Moment hierarchy for the spin-1 Heisenberg model on the pendant-spin Union Jack lattice, J = (1, 1, 0.8, 0.3)

Spins 1 sit on the infinite Union Jack lattice with one extra site hanging from every site. Its 2D cell has four sites (A, B, C, D), and A(1,0) is A shifted by (1,0) cells. Each cell's eight bonds form four symmetry classes:
class 1, J₁ = 1: A–A(1,0), A–A(0,1) (making a connected net)
class 2, J₂ = 1: A–B, A–B(1,0), A–B(0,−1), A–B(1,−1) (making a connected net)
class 3, J₃ = 0.8: A–C (to the pendant sites, making dimers)
class 4, J₄ = 0.3: B–D (to the pendant sites, making dimers)
H = Σ J Sᵢ·Sⱼ counts each bond once, with ħ = 1. Bound the ground-state energy per site, e.

Bounds and proved ranges are rounded outwards (lower ends down, upper ends up), and a tiny safety margin can shift even round values. Gaps and percentages come from the printed numbers.

Let c₁, c₂, c₃, c₄ be the means of ⟨S·S⟩ over each class. Then e = 0.5 c₁ + c₂ + 0.2 c₃ + 0.075 c₄. Squares give a first bound. Their four-spin terms cancel by S×S = iS, and an unbonded pair is given its extreme S·S.
Let S be A's spin, and L₁ the sum over A(1,0), A(−1,0), A(0,1), A(0,−1), L₂ the sum over B, B(1,0), B(0,−1), B(1,−1) and L₃ the spin of C. For U = −3S − 0.3 L₁ − 0.2 L₂ − 0.9 L₃ + iS×(0.2 L₁ + 0.2 L₂ + L₃) and V = 3.1 + S·(0.2 L₁ + 0.2 L₂ + L₃),
  0 ≤ U†·U + V² = 27.61 + 4.08 S·L₁ + 3.52 S·L₂ + 14.8 S·L₃ + 0.17 L₁² + 0.28 L₁·L₂ + 1.34 L₁·L₃ + 0.12 L₂² + 1.16 L₂·L₃ + 2.81 L₃².
On average S·L₁ = 4c₁, S·L₂ = 4c₂, S·L₃ = c₃, L₁² ≤ 20, L₁·L₂ ≤ 8 + 8c₂, L₁·L₃ ≤ 4, L₂² ≤ 20, L₂·L₃ ≤ 4 and L₃² = 2, so 16.32 c₁ + 16.32 c₂ + 14.8 c₃ ≥ −51.27.
Let S be B's spin, and L₂ the sum over A, A(−1,0), A(0,1), A(−1,1) and L₄ the spin of D. For U = −3.3 S − L₂ − 0.4 L₄ + iS×(L₂ + 0.3 L₄) and V = 3.3 + S·(L₂ + 0.3 L₄),
  0 ≤ U†·U + V² = 32.67 + 16.8 S·L₂ + 6.27 S·L₄ + 3L₂² + 2L₂·L₄ + 0.34 L₄².
On average S·L₂ = 4c₂, S·L₄ = c₄, L₂² ≤ 12 + 8c₁, L₂·L₄ ≤ 4 and L₄² = 2, so 24c₁ + 67.2 c₂ + 6.27 c₄ ≥ −77.35.
Multiplying by 1/74 and 0.0116 and adding gives e ≥ −1.5901 + R, with the remainder R = 0.00106 c₁ − 0.00007 c₂ + 0.00227 c₄ (rounded away from zero). Since c₁ ≥ −2, c₂ ≤ 1 and c₄ ≥ −2, R ≥ −0.00673. So e ≥ −1.5969.

Any state bounds e from above. These repeat a unit along the given cell vectors, perhaps with commuting or disjoint gates on top, so that interval arithmetic can evaluate them on the infinite lattice.
optimized unit | repeated by | e ≤
eight unentangled spins | (1,1) (1,−1) | −1.025 + 10⁻⁶
eight spins with 16 commuting gates exp(−iθSᶻSᶻ), one a bond, in local axes | (1,1) (1,−1) | −1.1666
one 8-site cluster | (1,1) (1,−1) | −1.1221
one 8-site cluster joined by one 3-site gate | (1,1) (1,−1) | −1.1544

The matrix ⟨P†Q⟩ over any list of operators is positive semidefinite in every state. A ground state averaged over symmetries keeps its energy, so entries can be equated under translations and 8 point operations, and many vanish or coincide by spin symmetries and time reversal. Optimizing over the remaining entries, or moments, is a semidefinite program, whose dual certificate is verified in interval arithmetic. Lists are centred on A, B, C and D, with 1 included, and reach is the sum of an operator's sites' distances from the centre, in bonds. For example, with A, A(1,0), B as sites 0 to 2, the matrix's real part, summed over components, includes
P \ Q | S₀ | S₁ | S₂ | iS₀×S₁ | iS₀×S₂
S₀ | 2 | c₁ | c₂ | −c₁ | −c₂
S₁ | c₁ | 2 | ⟨S₁·S₂⟩ | c₁ | 0
S₂ | c₂ | ⟨S₁·S₂⟩ | 2 | 0 | c₂
iS₀×S₁ | −c₁ | c₁ | 0 | 4 − c₁ − ⟨(S₀·S₁)²⟩ | 2⟨S₁·S₂⟩ − Re⟨(S₀·S₁)(S₀·S₂)⟩
iS₀×S₂ | −c₂ | 0 | c₂ | 2⟨S₁·S₂⟩ − Re⟨(S₀·S₁)(S₀·S₂)⟩ | 4 − c₂ − ⟨(S₀·S₂)²⟩

rung | operators added (how many at each centre) | moments | e ≥ | relative gap to −1.1666 | uncertified c₁, c₂, c₃, c₄ | seconds
1 | Sᵢ to reach 1 (10+6+2+2) | 12 | −2.0501 | 76% | −1.00, −1.00, −2.00, −2.00 | <0.1
2 | Sᵢ to reach 2 (34+26+10+6) | 47 | −2.0501 | 76% | −1.00, −1.00, −2.00, −2.00 | <0.1
3 | Sᵢ·Sⱼ on bonds to reach 3 (49+33+9+5) | 144 | −2.0501 | 76% | −1.00, −1.00, −2.00, −2.00 | <0.1
4 | Sᵢ×Sⱼ on bonds to reach 3 (49+33+9+5) | 303 | −1.3236 | 13% | −0.54, −0.70, −1.34, −1.22 | 0.2
5 | rank-2 SᵢSⱼ on bonds to reach 3 (49+33+9+5) | 303 | −1.3236 | 13% | −0.54, −0.70, −1.34, −1.22 | 0.3
6 | products of spins two steps apart to reach 2 (156+78+24+12) | 1125 | −1.2637 | 8.3% | −0.47, −0.67, −1.30, −1.35 | 1
7 | three-spin products to reach 2 (144+40+0+0) | 1366 | −1.2513 | 7.3% | −0.47, −0.66, −1.31, −1.34 | 3
8 | Sᵢ to reach 4 (130+122+74+66); Sᵢ·Sⱼ on bonds to reach 4 (65+53+17+9); Sᵢ×Sⱼ on bonds to reach 4 (65+53+17+9); rank-2 SᵢSⱼ on bonds to reach 4 (65+53+17+9); products of spins two steps apart to reach 3 (324+198+24+12) | 4262 | −1.2412 | 6.4% | −0.46, −0.65, −1.30, −1.32 | 44
Rank 2 is the symmetric traceless part of the tensor product, and pairs two steps apart get all three products. Three-spin products live on connected triples, as Sᵢ(Sⱼ·Sₖ) and Sᵢ·(Sⱼ×Sₖ).

Starting from rung 7's −1.2513, each group of operators is either dropped or extended by one shell, and the extensions' gains were used to choose rung 8:
operators | e ≥ if dropped | next reach (how many) | moments | e ≥ if extended
Sᵢ | −1.2948 | 3 (74+66+34+26) | 1829 | −1.2473
Sᵢ·Sⱼ on bonds | −1.2623 | 4 (65+53+17+9) | 1477 | −1.2510
Sᵢ×Sⱼ on bonds | −1.3038 | 4 (65+53+17+9) | 1587 | −1.2509
rank-2 SᵢSⱼ on bonds | −1.2513 | 4 (65+53+17+9) | 1698 | −1.2513
products of spins two steps apart | −1.2778 | 3 (324+198+24+12) | 2517 | −1.2460
three-spin products | −1.2637 | not run | – | –
Dropping Sᵢ×Sⱼ on bonds costs most, 0.0525 or 62% of that rung's gap. Of the extensions that were run, that of products of spins two steps apart gains most, 0.0053 or 6.3% of that rung's gap.

Rung 8 raises the −1.5969 worked out above to −1.2412, with a separate certificate that isn't printed. So −1.2412 ≤ e ≤ −1.1666, which is 0.1416 to 0.2162 below the unentangled state's −1.025. Minimizing and maximizing a mean under rung 7 and e ≤ −1.1666 bounds it too.
symmetry-averaged mean | rung 8, uncertified | best trial state | proved range
c₁ | −0.456 | −0.443 | −0.994 to 0.352
c₂ | −0.655 | −0.612 | −0.990 to −0.298
c₃ | −1.298 | −1.227 | not run
c₄ | −1.317 | −1.168 | −1.836 to −0.096
S·S on A–D (2 steps) | 0.533 | not run | −0.110 to 0.808
S·S on A–C(1,0) (2 steps) | 0.401 | not run | −0.619 to 0.967
S·S on A–C(1,1) (3 steps) | −0.914 | not run | −1.317 to 0.056
S·S on A–D(−1,0) (3 steps) | 0.466 | not run | not run
S·S on A–D(−1,1) (4 steps) | 0.493 | not run | not run

At other values of J₂, rung 7 and a state with commuting gates, its repeating unit and angles chosen afresh for each row, give these bounds, beside the rung's uncertified means:
J₂ | e ≥ | e ≤ | relative gap | c₁ | c₂ | c₃ | c₄ | S·S on A–D
0.25 | −0.9750 | −0.9171 | 6.3% | −1.09 | −0.09 | −1.30 | −1.97 | 0.08
0.5 | −1.0179 | −0.9551 | 6.6% | −0.98 | −0.27 | −1.31 | −1.76 | 0.24
0.75 | −1.1105 | −1.0369 | 7.1% | −0.77 | −0.47 | −1.31 | −1.52 | 0.40
1.25 | −1.4370 | −1.3421 | 7.1% | −0.11 | −0.83 | −1.29 | −1.20 | 0.66
1.5 | −1.6617 | −1.5591 | 6.6% | 0.25 | −0.97 | −1.28 | −1.10 | 0.76
2 | −2.1928 | −2.0868 | 5.1% | 0.75 | −1.13 | −1.18 | −1.01 | 0.88